Keeping one direction of a positive remainder for a quadratic-plus-quartic potential in three dimensions

(a) A particle in three dimensions has H = −∇² + V with V = r⁴ − r² (ħ²/2m = 1). E₀ is its lowest energy with angular momentum ℓ = 1. Compare V with a solvable potential, then improve that bound by the Cauchy–Schwarz inequality.
(b) As in (a), with V = 2r⁴ − r².

Bounds are rounded outwards (lower ones down, upper ones up). Percentages come from the rounded numbers as printed.

(a) Writing ψ = rYf(r), with Y a spherical harmonic, makes f a radial function in 5 dimensions, with ∇²f = f″ + 4f′/r and weight r⁴.

With the harmonic potential V₀ = 4r², H₀ has levels eₙ = 2(4n + 5). It has φ = e^(−r²) at energy e₀ = 10 and a gap Δ = 8 above it. The remainder P = V − V₀ + 25/4 is nonnegative,
  V − V₀ + 25/4 = r⁴ − 5r² + 25/4 = (r² − 5/2)² ≥ 0
and dropping it gives E₀ ≥ 10 − 25/4 = 15/4.

Keep instead P ≥ |Pφ⟩⟨Pφ|/⟨P⟩ and H₀ ≥ e₀ + Δ(1 − |φ⟩⟨φ|). Their sum exceeds e₀ by at least the lower eigenvalue δ of a 2 × 2 matrix on the span of φ and Pφ, with trace Δ + ⟨P²⟩/⟨P⟩ and determinant Δ⟨P⟩. Averaging over the normalized φ², ⟨rⁿ⁺²⟩/⟨rⁿ⟩ = (n + 5)/4, so ⟨r²⟩ = 5/4, ⟨r⁴⟩ = 35/16, ⟨r⁶⟩ = 315/64 and ⟨r⁸⟩ = 3465/256. Then
  ⟨P⟩ = ⟨r⁴ − 5r² + 25/4⟩ = 35/16 − 25/4 + 25/4 = 35/16
  ⟨P²⟩ = ⟨r⁸ − 10r⁶ + 75r⁴/2 − 125r²/2 + 625/16⟩ = 3465/256 − 1575/32 + 2625/32 − 625/8 + 625/16 = 1865/256
  trace = 8 + (1865/256)/(35/16) = 1269/112 and determinant = 35/2
so E₀ ≥ 15/4 + δ = 15/4 + 1269/224 − √((1269/224)² − 35/2) > 5.594. From above, φ itself gives E₀ ≤ 15/4 + 35/16 = 95/16 < 5.938.

Take f = (1 + r²)φ with φ = e^(−5r²/4), so that f′/φ = −5r³/2 − r/2. Averaging over the normalized φ², ⟨rⁿ⁺²⟩/⟨rⁿ⟩ = (n + 5)/5, so ⟨r²⟩ = 1, ⟨r⁴⟩ = 7/5, ⟨r⁶⟩ = 63/25 and ⟨r⁸⟩ = 693/125. Then
  norm = ⟨r⁴ + 2r² + 1⟩ = 7/5 + 2 + 1 = 22/5
  kinetic = ⟨25r⁶/4 + 5r⁴/2 + r²/4⟩ = 63/4 + 7/2 + 1/4 = 39/2
  potential = ⟨r⁸ + r⁶ − r⁴ − r²⟩ = 693/125 + 63/25 − 7/5 − 1 = 708/125
and E₀ ≤ (39/2 + 708/125)/(22/5) = 6291/1100 < 5.720.

So 5.594 ≤ E₀ ≤ 5.720, a gap of 2.1% of the height above the bottom of the well (5.95). Numerically (uncertified) E₀ ≈ 5.7040. On the same scale the lower bounds 3.750 and 5.594 miss it by 33% and 1.8%, and the upper bounds 5.938 and 5.720 by 3.9% and 0.27%. The projection recovers 94% of what dropping P lost.

(b) With the harmonic potential V₀ = 25r²/4, H₀ has levels eₙ = (5/2)(4n + 5). It has φ = e^(−5r²/4) at energy e₀ = 25/2 and a gap Δ = 10 above it. The remainder P = V − V₀ + 33/5 is nonnegative,
  V − V₀ + 33/5 = 2r⁴ − 29r²/4 + 33/5 = 2(r² − 29/16)² + 19/640 ≥ 0
and dropping it gives E₀ ≥ 25/2 − 33/5 = 59/10.

Averaging over the normalized φ², ⟨rⁿ⁺²⟩/⟨rⁿ⟩ = (n + 5)/5, so ⟨r²⟩ = 1, ⟨r⁴⟩ = 7/5, ⟨r⁶⟩ = 63/25 and ⟨r⁸⟩ = 693/125. Then
  ⟨P⟩ = ⟨2r⁴ − 29r²/4 + 33/5⟩ = 14/5 − 29/4 + 33/5 = 43/20
  ⟨P²⟩ = ⟨4r⁸ − 29r⁶ + 6317r⁴/80 − 957r²/10 + 1089/25⟩ = 2772/125 − 1827/25 + 44219/400 − 957/10 + 1089/25 = 15007/2000
  trace = 10 + (15007/2000)/(43/20) = 1349/100 and determinant = 43/2
so E₀ ≥ 59/10 + δ = 59/10 + 1349/200 − √((1349/200)² − 43/2) > 7.746. From above, φ itself gives E₀ ≤ 59/10 + 43/20 = 161/20 = 8.05.

Take f = (1 + r²)φ with φ = e^(−3r²/2), so that f′/φ = −3r³ − r. Averaging over the normalized φ², ⟨rⁿ⁺²⟩/⟨rⁿ⟩ = (n + 5)/6, so ⟨r²⟩ = 5/6, ⟨r⁴⟩ = 35/36, ⟨r⁶⟩ = 35/24 and ⟨r⁸⟩ = 385/144. Then
  norm = ⟨r⁴ + 2r² + 1⟩ = 35/36 + 5/3 + 1 = 131/36
  kinetic = ⟨9r⁶ + 6r⁴ + r²⟩ = 105/8 + 35/6 + 5/6 = 475/24
  potential = ⟨2r⁸ + 3r⁶ − r²⟩ = 385/72 + 35/8 − 5/6 = 80/9
and E₀ ≤ (475/24 + 80/9)/(131/36) = 2065/262 < 7.882.

So 7.746 ≤ E₀ ≤ 7.882, a gap of 1.7% of the height above the bottom of the well (7.99). Numerically (uncertified) E₀ ≈ 7.8632. On the same scale the lower bounds 5.900 and 7.746 miss it by 25% and 1.5%, and the upper bounds 8.050 and 7.882 by 2.3% and 0.24%. The projection recovers 94% of what dropping P lost.